The 2pπ level of LiH³⁺ at R = 6 bohr

An electron in ℝ³ has H = −½Δ − 3/r_A − 1/r_B in atomic units, with A and B fixed 6 apart. In ξ = (r_A+r_B)/6 and η = (r_B−r_A)/6, 2pπ has axial angular momentum m = 1, no node in ξ and no node in η. We enclose the 2pπ eigenvalue E.

Bounds are rounded outwards (lower ones down, upper ones up). Gaps and percentages come from the printed numbers, unless stated otherwise.

At R = 0 the level is the 2p state of charge 4, at −2. At large R, 2pπ becomes A's n = 2 parabolic state with n₁ = 0, n₂ = 0, at −9/8. The multipole series −9/8 − 1/R + 2/(3R³) estimates −1.28858, without proof.

With E = −(1/18)p², 2r_Ar_B(H−E) splits into
X = −∂(ξ²−1)∂ + 1/(ξ²−1) + p²(ξ²−1) − 24ξ on ξ > 1 and Y = −∂(1−η²)∂ + 1/(1−η²) + p²(1−η²) − 12η on |η| < 1.
Let α be X's lowest eigenvalue, and β Y's lowest. Both grow with p, and they cancel at the p of 2pπ. So any p and λ with α ≥ λ ≥ −β prove E ≥ −(1/18)p², and the reverse inequalities prove the reverse.

For a lower bound take p = 4.9 and λ = −7.5, and put ν = 24/2p = 120/49 and x = 9.8(ξ−1). Expand in Laguerre functions, f = √x e^(−x/2) Σ cₖLₖ⁽¹⁾(x), whose squared norms go as the binomials C(k+1,1). X is the diagonal 19.6(k+1) − ν(ν−1) − 24, plus D†D with D = x d/dx + x/2 − 71/49, minus 4.9/(x+19.6). D†D is a sum of squares that link neighbouring k. The last term is −1/4 plus more squares, since f²x/(x+19.6) is the minimum of (f−d)² + xd²/19.6 over a second series d with coefficients dₖ. Dropping the squares that reach k ≥ 2 can only lower X + 7.5. It leaves a diagonal tail ≥ 38.5 and this form, exact in the proof and rounded here:
−0.6985c₀² + 37.80c₁² + (0.9490c₀ + 2c₁)² + 0.25(c₀ − d₀)² + 0.5(c₁ − d₁)² + 0.02551(d₀ − d₁)².
Gaussian elimination, here and below on the exact form, gives the pivots 0.276 (d₀), 0.225 (c₀), 0.521 (d₁), 26.1 (c₁). Each negative one counts an eigenvalue under λ, and with no negative pivot, α ≥ −7.5.

On series Σ (2l+1)uₗPₗ⁽¹⁾(η) of associated Legendre functions, Y − 7.5 has the form Σ C(l+1,2)[(2l+1)(l²+l−19.5)uₗ² + 12(l+2)(uₗ−uₗ₊₁)² + 24.01(l+2)(l+3)(uₗ−uₗ₊₂)²/(2l+3)]. Dropping the squares that reach l ≥ 7 leaves a tail ≥ 36.5 and this symmetric 6×6 band matrix:
l | diagonal | to l+1 | to l+2 | pivot
1 | 41.12 | −36 | −57.62 | 41.1
2 | 183.3 | −144 | −205.8 | 152
3 | 726.8 | −360 | −480.2 | 397
4 | 2248 | −720 | −916.7 | 989
5 | 4193 | −1260 | – | 1414
6 | 8319 | – | – | 2588
With no negative pivot, β ≥ 7.5 and E ≥ −(1/18)(4.9)² ≥ −1.334.

For an upper bound keep every square, but set the coefficients with k ≥ 2 or l ≥ 7 to zero, which can only raise α and β. At p = 4.8, λ = −7.8 and ν = 5/2, X + 7.8 gives
−c₀² + 36.4c₁² + (c₀ + 2c₁)² + 0.25(c₀ − d₀)² + 0.5(c₁ − d₁)² + 0.02604(d₀ − d₁)² + 0.07813d₁²,
which is about −2.7 at (d₀, c₀, d₁, c₁) = (9, 12, 0, −1), so α < −7.8. Y − 7.8 gives Σ C(l+1,2)[(2l+1)(l²+l−19.8)uₗ² + 12(l+2)(uₗ−uₗ₊₁)² + 23.04(l+2)(l+3)(uₗ−uₗ₊₂)²/(2l+3)], which is about −5089 at (u₁, u₂, u₃, u₄, u₅, u₆) = (100, 61, 30, 12, 4, 1). So β < 7.8 and E < −1.280.

Keeping N Laguerre and L Legendre terms, and tuning p, gives these bounds on E. The spreads are the distances between the two bounds on α, and on β, at the true p.
N | L | α spread | β spread | lower | upper | gap/(−E) | time
0 | 0 | – | – | −4.20 | none | – | 6 ms
2 | 2 | 4×10⁻⁷ | 21 | −3.53 | −0.99 | 197% | 7 ms
2 | 4 | 4×10⁻⁷ | 7 | −1.94 | −1.24 | 54% | 8 ms
2 | 6 | 4×10⁻⁷ | 0.4 | −1.314 | −1.287 | 2.1% | 7 ms
2 | 8 | 4×10⁻⁷ | 0.005 | −1.28958 | −1.28924 | 0.026% | 7 ms
2 | 10 | 4×10⁻⁷ | 3×10⁻⁵ | −1.2892702 | −1.2892682 | 0.00016% | 7 ms
2 | 12 | 4×10⁻⁷ | 8×10⁻⁸ | −1.289268378 | −1.289268344 | 2.6×10⁻⁶% | 10 ms
The first row, with no squares, solves 4p + 12/p − 144/p² = 34.25. With long cuts but one whole group of squares omitted, the bound is −2.74 without p²(1−η²) (113% too low), −1.48 without 12(1−η) (15% too low), −1.340 without D†D (3.9% too low) and −1.2908 without the differences of the dₖ (0.12% too low). The estimate −1.28858 was 0.053% too high.

Uncertified, the eigenfunctions of X and Y for 2pπ have ⟨ξ⟩ = 1.228, ⟨ξ²⟩ = 1.535, ⟨η⟩ = 0.786 and ⟨η²⟩ = 0.641. So ⟨1/r_A⟩ = (1/3)(1.228 + 0.786)/(1.535 − 0.641) = 0.751, ⟨1/r_B⟩ = (1/3)(1.228 − 0.786)/(1.535 − 0.641) = 0.165. Their unrounded values give ⟨−½Δ⟩ = 1.13 and, by the virial theorem, dE/dR = 0.027.

Changing the number of η nodes from 0, cuts that reach a gap of 0.01% before rounding give:
level | ξ, η nodes | p | N | L | E
2pπ | 0, 0 | 4.8 | 2 | 9 | [−1.2893, −1.2892]
3dπ | 0, 1 | 3.6 | 3 | 9 | [−0.70555, −0.70553]
4fπ | 0, 2 | 3.1 | 3 | 9 | [−0.52520, −0.52518]
5gπ | 0, 3 | 2.5 | 4 | 9 | [−0.35318, −0.35317]
6hπ | 0, 4 | 2.1 | 5 | 9 | [−0.23465, −0.23462]